The scattering length of the logarithmic potential in the s wave, bounded by its Born series

In the continuum in three dimensions, H = −∇² + g v(r) (ħ = 1, mass ½), with v(r) = −ln r for r < 1 and v = 0 beyond. At zero energy and ℓ = 0 the radial function R approaches 1 − a/r. How tightly do N Born terms confine a at g = −4.3 and g = 30, and what changes with ℓ = 1?

Bounds are rounded outwards (lower ones down, upper ones up), as is the limit on the eigenvalues x, but coefficients in formulas go to the nearest. Percentages, except shares of μ, come from the printed numbers.

Expand R = Σ(−g)ⁿfₙ from the free solution f₀ = 1. Later orders are bounded and solve −fₙ₊₁″ − 2fₙ₊₁′/r = v fₙ with fₙ₊₁′(1) = −fₙ₊₁(1). Then a = m₀g − m₁g² + m₂g³ − …, with mₙ = fₙ₊₁(1).

v f₀ = −ln(r)
f₁ = 1/4 − 5r²/36 + r² ln(r)/6
m₀ = 1/9 ≈ 0.1111111
v f₁ = −ln(r)/4 + 5r² ln(r)/36 − r² ln²(r)/6
f₂ = 7/144 − 5r²/144 + r² ln(r)/24 + 17r⁴/3000 − 13r⁴ ln(r)/900 + r⁴ ln²(r)/120
m₁ = 22/1125 ≈ 0.01955556
m₂ = 86699/24310125, m₃ ≈ 0.0006535264, m₄ ≈ 0.0001198440, m₅ ≈ 0.00002197960, m₆ ≈ 4.031173×10⁻⁶

These are moments of a positive measure μ on the eigenvalues x of the Birman–Schwinger kernel K = √v (−∇²)⁻¹ √v, and a = ∫ g dμ/(1 + gx). Here Tr K = 1/4 = 0.25 and Tr K² = 5/144 ≈ 0.034722, which exceeds each x², so 0 < x < 1/5.3. For g > −5.3, Jensen's inequality for dμ shows that (g/9)/(1 + 22g/125) is below a for repulsion and above it for attraction. For x dμ it gives a ≤ g/9 − (22g²/1125)/(1 + 86699g/475398). For (1 − 5.3x)dμ, whose mean is (m₁ − 5.3m₂)/(m₀ − 5.3m₁) ≈ 0.0875589, it gives a ≥ 0.0139320g/(1 + 0.0875589g) + 0.0971792g/(1 + 10g/53). With m₀m₂ − m₁² ≈ 0.000013844, m₀m₃ − m₁m₂ ≈ 2.8716×10⁻⁶ and m₁m₃ − m₂² ≈ 6.1047×10⁻⁸, the two-point Gauss rule sharpens the first formula to (g/9 + 0.00349179g²)/(1 + 0.207426g + 0.00440963g²). Decimals are shown rounded, while these formulas, the Born sums and the bounds use unrounded ones. The tables use such rules for N moments, fixing nodes at the ends of the range as needed (Radau, Lobatto), and gaps are relative to a as found by direct integration.

At g = −4.3 the sector has no bound state, since 4.3 < 5.3:
N | Born sum | lower | upper | gap
1 | −0.4778 | −2.54 | −0.47 | 95%
2 | −0.8394 | −2.40 | −1.96 | 20%
3 | −1.123 | −2.32 | −2.153 | 7.7%
4 | −1.346 | −2.235 | −2.17938 | 2.6%
5 | −1.523 | −2.1820 | −2.179880 | 0.097%
6 | −1.661 | −2.179984 | −2.17990044 | 0.0038%
Direct integration (uncertified) gives −2.17990068, so the four-term sum misses by 38% and the Gauss rule by 0.024%.

At g = 30 the series diverges, its radius being below m₀/m₁ ≈ 5.682:
N | Born sum | lower | upper | gap
1 | 3.333 | 0.500 | 3.34 | 489%
2 | −14.27 | 0.530 | 0.691 | 28%
3 | 82.03 | 0.552 | 0.614 | 11%
4 | −447.3 | 0.5786 | 0.604 | 4.4%
5 | 2465 | 0.5790 | 0.58083 | 0.32%
6 | −13560 | 0.580389 | 0.58075 | 0.062%
7 | 74600 | 0.580393 | 0.5804133 | 0.0035%
Direct integration (uncertified) gives 0.5804107, so the upper bound has 93% of the slack at N = 4. The hard sphere's a ≤ 1 beats the upper bound up to N = 1.

With ℓ = 1, R approaches r − a/r², R/r = Σ(−g)ⁿfₙ, f₀ = 1 and −fₙ₊₁″ − 4fₙ₊₁′/r = v fₙ with fₙ₊₁′(1) = −3fₙ₊₁(1):
v f₀ = −ln(r)
f₁ = 1/12 − 7r²/100 + r² ln(r)/10
m₀ = 1/75 ≈ 0.01333333
v f₁ = −ln(r)/12 + 7r² ln(r)/100 − r² ln²(r)/10
f₂ = 1/225 − 7r²/1200 + r² ln(r)/120 + 251r⁴/137200 − 13r⁴ ln(r)/2450 + r⁴ ln²(r)/280
m₁ = 34/77175 ≈ 0.0004405572
m₂ = 23699/1406514375, m₃ ≈ 6.703698×10⁻⁷
Now Tr K = 1/12 ≈ 0.083333 and Tr K² = 7/3600 ≈ 0.0019444, so 0 < x < 1/22. For g > −22, 0.00630120g/(1 + 98272g/5121225) + 0.00703213g/(1 + g/22) ≤ a ≤ g/75 − (34g²/77175)/(1 + 23699g/619650). At g = −4.3 that is −0.067117 ≤ a ≤ −0.067082, around the integrated −0.06709613, a gap of 0.052% instead of 7.7%. The Gauss rule (g/75 + 0.000220299g²)/(1 + 0.0495642g + 0.000373980g²) gives a ≤ −0.06709593. Numerically, the largest x is 1/24.67 instead of 1/5.452, and its share of μ 75% instead of 95%.